Temple and Schur bounds for Mn₄Fe as a triangular bipyramid

Site 1 is Fe³⁺ (s = 5/2); sites 2, 3, 4, 5 are Mn³⁺ (s = 2). H = Σ J Sᵢ·Sⱼ over 9 bonds (model values, cm⁻¹):
J = 20 on 1–2, 1–3, 1–5
J = 18 on 1–4
J = 10 on 2–3
J = 4 on 2–4, 2–5, 3–4, 3–5
Bound E(S), the lowest energy of total spin S, and find the ground state's spin.

Bounds are rounded outwards (lower ones down, upper ones up), and the squared elements w and the terms of Schur's sum are rounded up. Errors and differences come from the printed numbers.

With S(…) summing spins, H is H₀ = 10 S₂·S₃ + 4 S(2,3)·S(4,5) + 20 S₁·S(2,3,4,5) plus V = −2 S₁·S₄. If S(2,3), S(4,5) and S(2,3,4,5) have spins a, b and c, H₀ has Kambe's levels ε = 3 a(a+1) − 2 b(b+1) − 8 c(c+1) + 10 S(S+1) − 147.5. Also −2 S₁·S₄ ≥ −2×(5/2)×2 = −10.

By Weyl, a sector's nth level is at least its nth ε − 10; ρ is this bound for n = 2. Its first Kambe state has ⟨H⟩ = η ≥ E, where each bond of V adds J × projection factors × the dot product of the groups it joins. V's squared elements w to other states follow from 6j symbols, and only nonzero ones are listed. Temple gives E ≥ η − Σw/(ρ − η) if η < ρ. The Schur complement gives E ≥ L if L < ρ and Σ w/(ε − 10 − L) ≤ η − L.

S = 9/2, 67 multiplets: (a, b, c) = (3, 4, 7) at ε = −352, (4, 4, 7) at −328, (4, 3, 7) at −312, (2, 4, 6) at −258, …
  η = −352 − 2×(2/7)×(−20) = −2384/7, between −340.57143 and −340.57142, and ρ = −338.
  To (3, 4, 6) at −240: w = 2²×2025/2548 < 3.179
  To (3, 3, 6) at −224: w = 2²×675/364 < 7.418
  Temple: E ≥ −340.57143 − 10.597/2.57142 ≥ −344.6925.
  Schur: L = −340.6761 works, as 3.179/90.6761 + 7.418/106.6761 ≤ 0.03506 + 0.06954 = 0.1046 ≤ 0.10467.

S = 7/2, 76 multiplets: (a, b, c) = (2, 4, 6) at ε = −348, (3, 4, 6) at −330, (3, 3, 6) at −314, (4, 4, 6) at −306, …
  η = −348 − 2×(1/3)×(−35/2) = −1009/3, between −336.33334 and −336.33333, and ρ = −340.
  To (2, 4, 5) at −252: w = 2²×455/792 < 2.298
  To (2, 3, 5) at −236: w = 2²×455/264 < 6.894
  Temple fails, as η ≥ ρ.
  Schur: L = −340.0001 works, as 2.298/78.0001 + 6.894/94.0001 ≤ 0.02947 + 0.07335 = 0.10282 ≤ 3.66676. Only L < ρ stops L from rising, although V doesn't couple the first state to the second.

S = 11/2, 52 multiplets: (a, b, c) = (4, 4, 8) at ε = −346, (3, 4, 7) at −242, (4, 4, 7) at −218, (4, 3, 7) at −202, …
  η = −346 − 2×(1/4)×(−45/2) = −334.75, and ρ = −252.
  To (4, 4, 7) at −218: w = 2²×187/192 < 3.896
  To (4, 3, 7) at −202: w = 2²×187/96 < 7.792
  Temple: E ≥ −334.75 − 11.688/82.75 ≥ −334.8913.
  Schur: L = −334.8499 works, as 3.896/106.8499 + 7.792/122.8499 ≤ 0.03647 + 0.06343 = 0.0999 ≤ 0.0999.

S = 5/2, 75 multiplets: (a, b, c) = (1, 4, 5) at ε = −334, (2, 4, 5) at −322, (2, 3, 5) at −306, (3, 4, 5) at −304, …
  η = −334 − 2×(2/5)×(−15) = −322, and ρ = −332.
  To (1, 4, 4) at −254: w = 2²×11/36 < 1.223
  To (1, 3, 4) at −238: w = 2²×55/36 < 6.112
  Temple fails, as η ≥ ρ.
  Schur: L = −332.0001 works, as 1.223/68.0001 + 6.112/84.0001 ≤ 0.01799 + 0.07277 = 0.09076 ≤ 10.0001. Only L < ρ stops L from rising, although V doesn't couple the first state to the second.

Diagonalization certifies −340.662144 ≤ E(9/2) ≤ −340.662143. Errors from that upper end, relative to η − E ≈ −340.57142 + 340.662143 = 0.090723, with Schur and Ritz keeping the lowest Kambe states exactly:
  Weyl: ≥ −362 (23520%)
  Temple: ≥ −344.6925 (4442%)
  1 to 3 states: ≥ −340.6761 (15%), ≤ −340.57142 (100%)
  5 states: ≥ −340.6716 (10%), ≤ −340.6007 (68%)
  9 states: ≥ −340.662151 (<0.01%), ≤ −340.66202 (0.14%)

For other spins Weyl gives E(3/2) ≥ −320 from (0, 4, 4), E(1/2) ≥ −280 from (1, 4, 3), E(13/2) ≥ −226 from (4, 4, 8), and no less for the rest. So S = 9/2 is lowest, by between −340.0001 + 340.662143 = 0.662043 and −336.33333 + 340.662144 = 4.328814 cm⁻¹.